Moment hierarchy for the spin-1/2 Heisenberg model on the trellis lattice with centred triangles, J = (1, 1, 1, 1, 1)

Spins 1/2 sit on the infinite trellis lattice with centred triangles. Its 2D cell has four sites (A1, A2, B1, B2), and A1(1,0) is A1 shifted by (1,0) cells. Each cell's eleven bonds form five symmetry classes:
class 1, J₁ = 1: A1–A1(1,0), A2–A2(1,0) (making chains)
class 2, J₂ = 1: A1–A2, A1–A2(1,0) (making chains)
class 3, J₃ = 1: A1–A2(0,1) (making dimers)
class 4, J₄ = 1: A1–B1, A2–B2 (spokes, making dimers)
class 5, J₅ = 1: A1–B2, A1–B2(1,0), A2–B1, A2–B1(−1,0) (spokes, making chains)
H = Σ J Sᵢ·Sⱼ counts each bond once, with ħ = 1. Bound the ground-state energy per site, e.

Bounds and proved ranges are rounded outwards (lower ends down, upper ends up). Gaps and percentages come from the printed numbers.

Let c₁, c₂, c₃, c₄, c₅ be the means of ⟨S·S⟩ over each class. Then e = 0.5 c₁ + 0.5 c₂ + 0.25 c₃ + 0.5 c₄ + c₅. Adding angular momenta shows c₁ + c₃ ≥ −1 on a two-arm star (A1, A1(1,0), A2(0,1)), c₁ + 2c₅ ≥ −3/4 on a triangle (A1, B2, A1(−1,0)) and c₂ + c₄ + c₅ ≥ −3/4 on a triangle (A1, A2, B2). Multiplying by 0.25, 0.25 and 0.5 and summing gives e ≥ −0.8125.

Any state bounds e from above. These repeat a unit along the given cell vectors, perhaps with commuting or disjoint gates on top, so that interval arithmetic can evaluate them on the infinite lattice.
optimized unit | repeated by | e ≤
20 unentangled spins | (4,−1) (1,1) | −0.3255
20 spins with 55 commuting gates exp(−iθSᶻSᶻ), one a bond, in local axes | (4,−1) (1,1) | −0.4562
one 16-site cluster | (3,−1) (1,1) | −0.4629
one 16-site cluster joined by two 4-site gates | (3,−1) (1,1) | −0.4814

The matrix ⟨P†Q⟩ over any list of operators is positive semidefinite in every state. A ground state averaged over symmetries keeps its energy, so entries can be equated under translations and 4 point operations, and many vanish or coincide by spin symmetries and time reversal. Optimizing over the remaining entries, or moments, is a semidefinite program, whose dual certificate is verified in interval arithmetic. Lists are centred on A1 and B1, with 1 included, and reach is the sum of an operator's sites' distances from the centre, in bonds. For example, with A1, A1(1,0), A2 as sites 0 to 2, the matrix's real part, summed over components, includes
P \ Q | S₀ | S₁ | S₂ | iS₀×S₁ | iS₀×S₂
S₀ | 3/4 | c₁ | c₂ | −c₁ | −c₂
S₁ | c₁ | 3/4 | ⟨S₁·S₂⟩ | c₁ | 0
S₂ | c₂ | ⟨S₁·S₂⟩ | 3/4 | 0 | c₂
iS₀×S₁ | −c₁ | c₁ | 0 | 3/8 − (1/2)c₁ | (1/2)⟨S₁·S₂⟩
iS₀×S₂ | −c₂ | 0 | c₂ | (1/2)⟨S₁·S₂⟩ | 3/8 − (1/2)c₂

rung | operators added (how many at each centre) | moments | e ≥ | relative gap to −0.4814 | uncertified c₁, c₂, c₃, c₄, c₅ | seconds
1 | Sᵢ to reach 1 (9+4) | 15 | −0.9844 | 104% | −0.66, 0.19, −0.75, −0.75, −0.19 | <0.1
2 | Sᵢ to reach 2 (26+15) | 57 | −0.9844 | 104% | −0.66, 0.19, −0.75, −0.75, −0.19 | <0.1
3 | Sᵢ·Sⱼ on bonds to reach 2 (17+6) | 87 | −0.7208 | 50% | −0.31, 0.08, −0.51, −0.53, −0.22 | <0.1
4 | Sᵢ×Sⱼ on bonds to reach 3 (40+21) | 389 | −0.5631 | 17% | −0.19, 0.05, −0.33, −0.37, −0.23 | 0.2
5 | rank-2 SᵢSⱼ on bonds to reach 2 (17+6) | 389 | −0.5631 | 17% | −0.19, 0.05, −0.33, −0.37, −0.23 | 0.2
6 | products of spins two steps apart to reach 2 (108+33) | 1285 | −0.5497 | 14% | −0.17, 0.06, −0.32, −0.39, −0.22 | 2
7 | three-spin products to reach 2 (112+12) | 1285 | −0.5390 | 12% | −0.19, 0.04, −0.33, −0.40, −0.18 | 2
8 | products of spins two steps apart to reach 3 (216+87); three-spin products to reach 3 (248+76) | 4363 | −0.5307 | 10% | −0.18, 0.05, −0.32, −0.42, −0.18 | 34
Rank 2 is the symmetric traceless part of the tensor product, and pairs two steps apart get all three products. Three-spin products live on connected triples, as Sᵢ(Sⱼ·Sₖ) and Sᵢ·(Sⱼ×Sₖ). The levels of a two-arm star require c₃ + c₄ ≥ −1, but rungs 1, 2 and 3 have −1.50, −1.50 and −1.04. Rung 4 has −0.70.

Starting from rung 7's −0.5390, each group of operators is either dropped or extended by one shell, and the extensions' gains were used to choose rung 8:
operators | e ≥ if dropped | next reach (how many) | moments | e ≥ if extended
Sᵢ | −0.5443 | 3 (54+40) | 2127 | −0.5379
Sᵢ·Sⱼ on bonds | −0.5390 | 3 (40+21) | 1548 | −0.5385
Sᵢ×Sⱼ on bonds | −0.5449 | 4 (58+30) | 1820 | −0.5383
rank-2 SᵢSⱼ on bonds | −0.5390 | 3 (40+21) | 1548 | −0.5390
products of spins two steps apart | −0.5422 | 3 (216+87) | 2616 | −0.5351
three-spin products | −0.5497 | 3 (248+76) | 3073 | −0.5334
Dropping three-spin products costs most, 0.0107 or 19% of that rung's gap. Of the extensions that were run, that of three-spin products gains most, 0.0056 or 9.7% of that rung's gap. Adding Sᵢ·Sⱼ on bonds gained 0.2636 at first, but none of that is lost by dropping them now.

Rung 8 raises the −0.8125 worked out above to −0.5307, with a separate certificate that isn't printed. So −0.5307 ≤ e ≤ −0.4814, which is 0.1559 to 0.2052 below the unentangled state's −0.3255. Diagonalizing 20 sites with periods (4,−1) (1,1) gives an uncertified −0.5152. Minimizing and maximizing a mean under rung 7 and e ≤ −0.4814 bounds it too.
symmetry-averaged mean | rung 8, uncertified | best trial state | proved range
c₁ | −0.178 | −0.195 | −0.390 to 0.129
c₂ | 0.053 | 0.038 | −0.208 to 0.186
c₃ | −0.318 | −0.162 | not run
c₄ | −0.417 | −0.447 | not run
c₅ | −0.180 | −0.140 | −0.394 to 0.003
S·S on A1–B1(1,0) (2 steps) | 0.102 | not run | −0.196 to 0.242
S·S on A1–B1(0,1) (2 steps) | 0.086 | not run | −0.177 to 0.212
S·S on A1–B2(1,1) (3 steps) | −0.115 | not run | ≥ −0.385
S·S on A1–B1(1,1) (3 steps) | −0.097 | not run | not run
S·S on A1–B2(2,1) (4 steps) | 0.079 | not run | not run

At other values of the spin S, rung 7 and a state with commuting gates, its repeating unit and angles chosen afresh for each row, give these bounds, beside the rung's uncertified means, all divided by S²:
S | e/S² ≥ | e/S² ≤ | relative gap | c₁ | c₂ | c₃ | c₄ | c₅ | S·S on A1–B1(1,0)
1 | −1.7253 | −1.5491 | 11% | −0.80 | 0.19 | −1.18 | −1.22 | −0.52 | 0.54
3/2 | −1.5795 | −1.4642 | 7.9% | −0.83 | 0.21 | −1.12 | −1.14 | −0.42 | 0.64
2 | −1.5085 | −1.4228 | 6.0% | −0.84 | 0.22 | −1.09 | −1.11 | −0.37 | 0.70
5/2 | −1.4669 | −1.3982 | 4.9% | −0.85 | 0.23 | −1.07 | −1.08 | −0.35 | 0.73
3 | −1.4396 | −1.3820 | 4.2% | −0.86 | 0.23 | −1.06 | −1.07 | −0.33 | 0.76